Spin conditions in density-matrix bounds: chlorine dioxide (ClO₂), (13e, 9o)

The model geometry is C2v, with these bond lengths in Å: each Cl–O 1.50. Angle: O1–Cl–O2 118°. H is the Coulomb Hamiltonian of 13 electrons in the 9 natural orbitals of a ²B₁ CASSCF/cc-pVTZ solution, with 10 inner orbitals (6 a₁, 1 b₁, 3 b₂) kept full. This finite model is defined by its integrals in double precision, and its lower bounds say nothing about the continuum.

Orbitals (C2v labels; main atomic weights):
1 (b₁): π(Cl–O); Cl 3p 67%, O 2p 32%
2 (b₂): σ(Cl–O); O 2p 69%, Cl 3p 30%
3 (a₁): in-plane π(Cl–O); O 2p 61%, Cl 3p 25%
4 (a₁): in-plane π*(Cl–O); O 2p 70%, Cl 3p 23%
5 (a₂): nonbonding π; O 2p 98%
6 (b₂): nonbonding; O 2p 90%
7 (b₁): π*(Cl–O); O 2p 67%, Cl 3p 32%
8 (a₁): σ*(Cl–O); O 2p 45%, Cl 3p 31%
9 (b₂): σ*(Cl–O); Cl 3p 52%, O 2p 35%

The determinant Φ with occupations |222222100⟩ and unpaired spins up lies at −609.0357 hartree. E is H's lowest doublet eigenvalue, in millihartree (mEh) from there, and −E will be called the correlation energy. How much does each way of imposing the spin tighten the lower bound, and can the bounds order the doublet and the quartet of this H?

Energy bounds are rounded outwards (lower ones down, upper ones up). The gaps and percentages that follow come from the printed numbers.

⟨H⟩ is linear in the one- and two-electron density matrices (the moments), so its minimum under conditions that every state obeys is a lower bound, here certified in interval arithmetic. The minimizing moments are called the optimum. With annihilators a, occupations n = a†a and their total N, ⟨B†B⟩ ≥ 0 for any linear combination B of monomials aa (D), a†a† (Q) or a†a (G). For aaa (T1) or a†aa (T2), the three-electron terms cancel in ⟨B†B + BB†⟩ ≥ 0. T2′ is ⟨B†B + CC†⟩ ≥ 0, where C is of type a†aa and B adds single annihilators to it.

Full CI (473 ²B₁ functions) gives a state Ψ with the leading weights |222222100⟩ 0.913, |222211210⟩ 0.025, |222112201⟩ 0.014, |222121111⟩ 0.0093, |222220120⟩ 0.0072, |112222201⟩ 0.0037 and occupations 1.991, 1.985, 1.984, 1.962, 1.955, 1.943, 1.053, 0.075, 0.053. Ψ proves E ≤ −126.576 and is numerically exact, so a lower bound's gap to that is its own slack. The lowest quartet (⁴B₂, led by |222212110⟩ 0.935, |122212210⟩ 0.0081) is at most 167.366 and the lowest sextet (⁶B₁, led by |222121111⟩ 0.425, |212122111⟩ 0.233) is at most 543.5.

With only ⟨X(N − 13)⟩ = 0, for X = 1 or a†a, every spin is admitted. ⟨X(S_z − 1/2)⟩ = 0 admits every S ≥ 1/2. ⟨S²⟩ = 3/4 can also be put on spin-averaged moments. One can also fix ⟨S²⟩ together with any S_z of the doublet. In the top component, S_z = 1/2, which is Ψ's and has 7 ↑ and 6 ↓ electrons, ⟨S₋S₊⟩ = 3/4 − 1/2×3/2 = 0, so ⟨XS₊⟩ = 0 as well.

Lower bounds on E, with gaps over the correlation energy (– was not run):
imposed | moments | DQG | DQG+T1 | DQG+T1+T2′ | seconds | ⟨S²⟩ at DQG
no spin | 492 | −139.41 (10%) | −138.63 (9.5%) | −127.781 (0.95%) | 0.2/0.5/4.1 | 0.72
S², averaged | 492 | −138.96 (9.8%) | −138.34 (9.3%) | −127.777 (0.95%) | 0.1/0.4/3.4 | 0.75
S_z = 1/2 alone | 1,271 | −135.24 (6.8%) | −134.32 (6.1%) | – | 1.2/2.3 | 0.75
S², S_z = 1/2, S₊ | 1,271 | −135.14 (6.8%) | −134.22 (6.0%) | −127.419 (0.67%) | 1.2/2.2/19 | 0.75

The top component closes 31% of the averaged DQG gap. In a true doublet, the projection theorem gives that component's n↑, n↓ = n/2 ± 2/3 ⟨s·S⟩ for an orbital with occupation n and spin s. At the DQG optima (uncertified):
orbital | n↑, n↓ in Ψ | top component | averaged n | averaged ⟨s·S⟩ | implied n↑, n↓
1 | 0.999, 0.991 | 0.999, 0.990 | 1.988 | 0.004 | 0.997, 0.991
2 | 0.992, 0.993 | 0.989, 0.989 | 1.975 | 0.007 | 0.992, 0.983
3 | 0.992, 0.992 | 0.990, 0.990 | 1.978 | 0.005 | 0.992, 0.986
4 | 0.980, 0.982 | 0.977, 0.977 | 1.951 | 0.007 | 0.980, 0.971
5 | 0.999, 0.956 | 0.998, 0.951 | 1.949 | 0.034 | 0.997, 0.952
6 | 0.970, 0.973 | 0.966, 0.969 | 1.930 | 0.005 | 0.968, 0.962
7 | 1.000, 0.053 | 0.999, 0.069 | 1.087 | 0.692 | 1.005, 0.082
8 | 0.040, 0.035 | 0.049, 0.036 | 0.080 | −0.004 | 0.037, 0.043
9 | 0.028, 0.025 | 0.032, 0.028 | 0.063 | 0.000 | 0.032, 0.032
No doublet has n₇↑ = 1.005.

Even in the top component, the DQG optimum violates T1, for example on orbitals 1 [π(Cl–O)], 2 [σ(Cl–O)], 3 [in-plane π(Cl–O)], 4 [in-plane π*(Cl–O)], 7 [π*(Cl–O)] and 9 [σ*(Cl–O)]. Take B₁ = a₄↓a₂↓a₁↓, B₂ = a₉↓a₇↓a₃↓ and B₃ = a₉↓a₇↓a₄↓, with {B₁†, B₂} = 0 (braces are anticommutators).
rounded mean of | Ψ | DQG
{B₁†, B₁} = n₁↓n₂↓n₄↓ + (1−n₁↓)(1−n₂↓)(1−n₄↓) = 1 − n₁↓ − n₂↓ − n₄↓ + n₁↓n₂↓ + n₁↓n₄↓ + n₂↓n₄↓ | 0.9681 | 0.9635
{B₂†, B₂} = n₃↓n₇↓n₉↓ + (1−n₃↓)(1−n₇↓)(1−n₉↓) | 0.0142 | 0.0138
{B₃†, B₃} = n₄↓n₇↓n₉↓ + (1−n₄↓)(1−n₇↓)(1−n₉↓) | 0.0040 | 0.0026
{B₁†, B₃} = [n₄↓ + (1−n₄↓)]a†₁↓a†₂↓a₉↓a₇↓ = a†₁↓a†₂↓a₉↓a₇↓ | 0.0383 | 0.0449
{B₂†, B₃} = [n₇↓n₉↓ − (1−n₇↓)(1−n₉↓)]a†₃↓a₄↓ = −(1 − n₇↓ − n₉↓)a†₃↓a₄↓ | 0.0032 | 0.0053
For B = B₁ + 5B₂ − 14B₃, the last column gives ⟨B†B + BB†⟩ = 0.9635 + 25×0.0138 + 196×0.0026 − 28×0.0449 − 140×0.0053 = −0.1811, against 0.5867 in Ψ. Alone, this 3×3 block gives E ≥ −135.12, closing 0.2% of the gap.

There too, the DQG optimum violates T2, for example on orbitals 2 [σ(Cl–O)], 3 [in-plane π(Cl–O)], 6 [nonbonding] and 8, 9 [σ*(Cl–O)]. Take B₁ = a†₆↓a₉↑a₆↑, B₂ = a†₃↓a₈↑a₂↑ and B₃ = a†₈↓a₉↑a₈↑, with {B₁†, B₂} = 0.
rounded mean of | Ψ | DQG
{B₁†, B₁} = n₆↑(1−n₆↓)n₉↑ + (1−n₆↑)n₆↓(1−n₉↑) = n₆↓ − n₆↑n₆↓ + n₆↑n₉↑ − n₆↓n₉↑ | 0.0221 | 0.0271
{B₂†, B₂} = n₂↑(1−n₃↓)n₈↑ + (1−n₂↑)n₃↓(1−n₈↑) | 0.0101 | 0.0123
{B₃†, B₃} = n₈↑(1−n₈↓)n₉↑ + (1−n₈↑)n₈↓(1−n₉↑) | 0.0185 | 0.0114
{B₁†, B₃} = [n₉↑ + (1−n₉↑)]a†₆↑a†₈↓a₈↑a₆↓ = a†₆↑a†₈↓a₈↑a₆↓ | −0.0176 | −0.0182
{B₂†, B₃} = −[n₈↑ + (1−n₈↑)]a†₂↑a†₈↓a₉↑a₃↓ = −a†₂↑a†₈↓a₉↑a₃↓ | −0.0049 | −0.0052
For B = B₁ + B₂ + 2B₃, the last column gives ⟨B†B + BB†⟩ = 0.0271 + 0.0123 + 4×0.0114 − 4×0.0182 − 4×0.0052 = −0.0086, against 0.0162 in Ψ. Alone, this 3×3 block gives E ≥ −135.10, closing 0.5% of the gap.

With averaged moments, the DQG optimum violates T1, for example on orbitals 3 [in-plane π(Cl–O)], 4 [in-plane π*(Cl–O)], 6 [nonbonding] and 8 [σ*(Cl–O)]. Take B₁ = a₈↑a₆↑a₄↑ and B₂ = a₈↑a₆↑a₃↑.
rounded mean of | averaged Ψ | DQG
{B₁†, B₁} = n₄↑n₆↑n₈↑ + (1−n₄↑)(1−n₆↑)(1−n₈↑) = 1 − n₄↑ − n₆↑ − n₈↑ + n₄↑n₆↑ + n₄↑n₈↑ + n₆↑n₈↑ | 0.0082 | 0.0035
{B₂†, B₂} = n₃↑n₆↑n₈↑ + (1−n₃↑)(1−n₆↑)(1−n₈↑) | 0.0033 | 0.0008
{B₁†, B₂} = [n₆↑n₈↑ − (1−n₆↑)(1−n₈↑)]a†₄↑a₃↑ = −(1 − n₆↑ − n₈↑)a†₄↑a₃↑ | −0.0029 | −0.0028
In the last column the cross term's size exceeds the Cauchy–Schwarz limit √(0.0035×0.0008) = 0.0017. For B = B₁ + B₂, ⟨B†B + BB†⟩ = 0.0035 + 0.0008 − 2×0.0028 = −0.0013, against 0.0057 in the averaged Ψ.

The quartet is bounded with averaged moments and ⟨S²⟩ = 15/4. With the top component's bounds and the two trial energies, that encloses its height above the doublet.
conditions | quartet ≥ | at least | at most
DQG | 92.5 | 92.5 − (−126.576) = 219.076 | 167.366 − (−135.14) = 302.506
DQG+T1 | 94.4 | 94.4 − (−126.576) = 220.976 | 167.366 − (−134.22) = 301.586
DQG+T1+T2′ | 110.4 | 110.4 − (−126.576) = 236.976 | 167.366 − (−127.419) = 294.785
DQG proves that the doublet is the lower of the two in these orbitals, and the last rung pins the splitting to a width of 57.809, or 20% of the trial energies' difference.